Consistent marginals for the spin-(½, 3/2, ½) Heisenberg chain of linked isosceles triangles

Each cell n ∈ ℤ has spins aₙ, bₙ and cₙ of lengths ½, 3/2 and ½ (ħ = 1), and

H = Σₙ [aₙ·bₙ + bₙ·cₙ + 2 aₙ·cₙ + 0.5 cₙ·aₙ₊₁].

Bound the ground-state energy per cell, e, by requiring a cluster's density matrix to look translation invariant.

Gaps and percentages come from the printed, rounded numbers.

On the consecutive sites b₁, c₁, a₂, b₂, c₂, a₃, b₃ (written b₁…b₃), sharing each term equally among its copies gives

K = (1/2) (a₂·b₂ + a₃·b₃ + b₁·c₁ + b₂·c₂) + 2 a₂·c₂ + (1/4) (c₁·a₂ + c₂·a₃),

whose translates add up to H. The lowest sectors of K begin at −2.76179 for total spin ½ (29 multiplets), −2.76274 for 3/2 (46) and −2.762 for 5/2 (45). So e ≥ −2.7628 (bounds are verified and rounded outwards). Averaged over translations, the true state has the same reduced density matrix (marginal) on b₁…b₂ and b₂…b₃, and minimizing ⟨K⟩ under that condition raises the bound to −2.0639. To see what matters, each row below requires one more operator to have the same mean on all its copies in the cluster. Each was picked for its gain and simplicity, from up to 13 tried at that step.

operator | copies' means in the previous optimal density matrix | e ≥ | part of the full gain so far
aₙ·bₙ | −0.01, −1.25 | −2.3924 | 53%
bₙ·cₙ | −1.25, 0.50 | −2.0669 | 99.6%

The multipliers of these conditions add terms that cancel between translates. Rounded, they give the certificate

K′ = a₂·b₂ + b₂·c₂ + 2 a₂·c₂ + 0.25 c₁·a₂ + 0.25 c₂·a₃.

The cluster also holds b₁ and b₃, which this operator leaves free but the sectors count. The lowest sectors of K′ begin at −2.0740 for total spin ½, −2.0740 for 3/2, −2.0740 for 5/2, −2.0740 for 7/2 and −2.0740 for 9/2. So e ≥ −2.0740. The last row's −2.0669 uses the multipliers before rounding, and the full −2.0639 uses all the conditions, in separate certificates.

Matrix-product states of bond dimension χ give e ≤ −2.031 (χ = 2), −2.046 (χ = 4), −2.0535 (χ = 8), −2.0543 (χ = 16) and −2.0544 (χ = 32). The best product state found has −1.1875, so the correlation energy is about 0.8669. The table's three lower bounds impose no condition, equal means for the terms of H, and equal marginals. The gap from the third to −2.0544 is given relative to the correlation energy.

best cluster tried of each length | states | no condition | terms of H | marginals | gap | time
a₁…a₂ | 32 | −2.110 | −2.110 | −2.110 | 6.4% | 0.09 s
c₁…a₃ | 64 | −2.074 | −2.074 | −2.074 | 2.3% | 0.08 s
a₁…c₂ | 256 | −2.103 | −2.074 | −2.074 | 2.3% | 0.2 s
b₁…b₃ | 1024 | −2.7628 | −2.0669 | −2.0639 | 1.1% | 0.5 s
a₁…b₃ | 2048 | −2.091 | −2.0621 | −2.0592 | 0.55% | 0.9 s
a₁…c₃ | 4096 | −2.074 | −2.0580 | −2.0575 | 0.36% | 3 s

Hence −2.0575 ≤ e ≤ −2.0544. The lower bound comes from the marginals on a₁…c₃, by a separate certificate that is not printed. On a₁…c₃, operators outside H close 14% of the gap left at −2.0580.

uncertified mean | optimum on 7 spins | on 9 | trial state
aₙ·bₙ | −1.201 | −1.214 | −1.213
bₙ·cₙ | −1.201 | −1.214 | −1.213
aₙ·cₙ | 0.218 | 0.230 | 0.229
cₙ·aₙ₊₁ | −0.195 | −0.177 | −0.172

The optimum has entropy 2.00 bits on b₁…b₃ but 2.65 on b₁…b₂, a drop that no translation-invariant state can have. On a₁…c₃ the drop is 0.27 bits.

With coefficient g on O = cₙ·aₙ₊₁, equal marginals within a₁…c₃ and freshly optimized trial states with χ ≤ 16 give:

g | e ≥ | e ≤ | product state | gap | ⟨O⟩ at the optimum | in the trial state
0.25 | −2.0211 | −2.0195 | −1.1250 | 0.18% | −0.114 | −0.108
0.5 | −2.0575 | −2.0543 | −1.1875 | 0.37% | −0.177 | −0.171
0.75 | −2.1099 | −2.1051 | −1.2500 | 0.56% | −0.241 | −0.235
1 | −2.1779 | −2.1714 | −1.3125 | 0.76% | −0.302 | −0.295
1.5 | −2.3556 | −2.3460 | −1.4375 | 1.1% | −0.404 | −0.399